Ground-state bootstrap of a Kerr oscillator with one- and two-photon driving

A bosonic mode a has, with no cut-off on the number of quanta,
  H = a†²a² + 2a†a − (a† + a) + 0.25(a†² + a²).
Bound its lowest eigenvalue E₀ on both sides.

Bounds, including derived ones, are rounded outwards (lower ones down, upper ones up). Widths and growth factors come from the printed numbers, and keep two significant digits.

Means are taken in a ground state, averaged over complex conjugation, so they are real. The equation of motion is
  [a, H] = 2a†a² + 0.5a† + 2a − 1
For y(m, n) = ⟨a†ᵐaⁿ⟩, stationarity is the recursion
  2(m − n) y(m + 1, n + 1) − 0.5n y(m + 1, n − 1) + (m − n)(m + n + 1) y(m, n) + 0.5m y(m − 1, n + 1) + n y(m, n − 1) − m y(m − 1, n) − 0.25n(n − 1) y(m, n − 2) + 0.25m(m − 1) y(m − 2, n) = 0
Some of its first cases, as ⟨[O, H]⟩ = 0, are
  O = a: 2⟨a†a²⟩ + 2.5⟨a⟩ − 1 = 0
  O = a²: 4⟨a†a³⟩ + 6⟨a²⟩ + ⟨a†a⟩ − 2⟨a⟩ + 0.5 = 0
  O = a†a²: 2⟨a†²a³⟩ − 0.5⟨a³⟩ + 5⟨a†a²⟩ + ⟨a²⟩ − 2⟨a†a⟩ + 0.5⟨a⟩ = 0
  O = a³: 6⟨a†a⁴⟩ + 12⟨a³⟩ + 1.5⟨a†a²⟩ − 3⟨a²⟩ + 1.5⟨a⟩ = 0
No operator lowers the ground energy, so ⟨O†[H, O]⟩ ≥ 0:
  O = a: −2⟨a†²a²⟩ − 0.5⟨a²⟩ − 2⟨a†a⟩ + ⟨a⟩ ≥ 0
  O = a†: 2⟨a†²a²⟩ + 0.5⟨a²⟩ + 6⟨a†a⟩ − ⟨a⟩ + 2 ≥ 0
  O = a†a: −⟨a²⟩ + ⟨a⟩ ≥ 0
  O = a²: −4⟨a†³a³⟩ − ⟨a†a³⟩ − 6⟨a†²a²⟩ + 2⟨a†a²⟩ − 0.5⟨a²⟩ ≥ 0
  O = a†²: 4⟨a†³a³⟩ + ⟨a†a³⟩ + 30⟨a†²a²⟩ − 2⟨a†a²⟩ + 2.5⟨a²⟩ + 48⟨a†a⟩ − 4⟨a⟩ + 12 ≥ 0

For a short certificate, H equals −0.426 + v†Gv, where the positive pivots of G's Gaussian elimination show that it is a sum of squares:
  v = (a², a†a, a, a†, 1), G = [0.92131, 0, −0.4132, 0, 0.134; 0, 0.07869, 0.39267, 0.02053, −0.1724; −0.4132, 0.39267, 2.259009, 0.116, −0.9696; 0, 0.02053, 0.116, 0.007101, −0.05093; 0.134, −0.1724, −0.9696, −0.05093, 0.418899], pivots ≈ 0.92, 0.079, 0.11, 1.4×10⁻⁴, 4.1×10⁻⁴
So E₀ ≥ −0.426.

By themselves, squares O†O with O above degree 2 add nothing, since their leading terms can't cancel. They count in the rows that impose both ⟨O†O⟩ ≥ 0 and ⟨O†[H, O]⟩ ≥ 0. The table has the least and greatest ⟨H⟩ that the constraints allow, for all O up to a degree, from exactly checked semidefinite duals. The width between them is relative to 0.0460, the best upper bound's gain over the best coherent state, whose energy is about −0.3792.

constraints | free moments | lower | upper | width | seconds
squares only | 8 | −0.42519004 | none | — | 0.01
both, degree 2 | 7 | −0.42519004 | −0.4237 | 0.032 | 0.02
both, degree 3 | 10 | −0.4251895420 | −0.42518912 | 9.2×10⁻⁶ | 0.04
both, degree 4 | 13 | −0.4251895413 | −0.4251895412 | 2.2×10⁻⁹ | 0.08

A trial state with 70 oscillator states gives E₀ ≤ −0.4251895412. With constraints left out at degree 3, each bound's distance from the opposite end of the best interval, [−0.4251895413, −0.4251895412], grows by the factor in brackets:

restriction | lower | upper
O above degree 2 only annihilates | −0.42518983 (×360) | −0.4251867 (×6.7)
O above degree 2 has at most one creation operator | −0.425189623 (×100) | −0.4251868 (×6.5)
⟨O†[H, O]⟩ ≥ 0 only to degree 2, stationarity kept | −0.425189590 (×61) | −0.4251868 (×6.5)
⟨O†O⟩ only to degree 2 | −0.42518983 (×360) | −0.4251816 (×19)

With ⟨H⟩ at most the trial state's energy, the constraints bound other means, beside uncertified values.

mean of | certified at degree 3 | an optimum with squares only
a†a | [0.16406, 0.16407] | 0.16
a†²a² | [0.003884, 0.003886] | 0.0039
a† + a | [0.77150, 0.77151] | 0.77
a†² + a² | [0.05718, 0.05719] | 0.057

The best coherent state, rounded to a = 0.4, gives E₀ ≤ −0.3744. On the Fock states |0⟩, |1⟩, |2⟩, |3⟩,
  H = [0, −1, 0.25√2, 0; −1, 2, −√2, 0.25√6; 0.25√2, −√2, 6, −√3; 0, 0.25√6, −√3, 12],
and the vector (1, 0.44, 0.04, −0.02) gives E₀ ≤ −0.42480. The ratio ⟨a†²a²⟩/⟨a†a⟩² is in [0.1442, 0.1444], so the number distribution is narrower than Poisson's. The variance of a + a† is in [0.7900, 0.7902], below the vacuum's 1.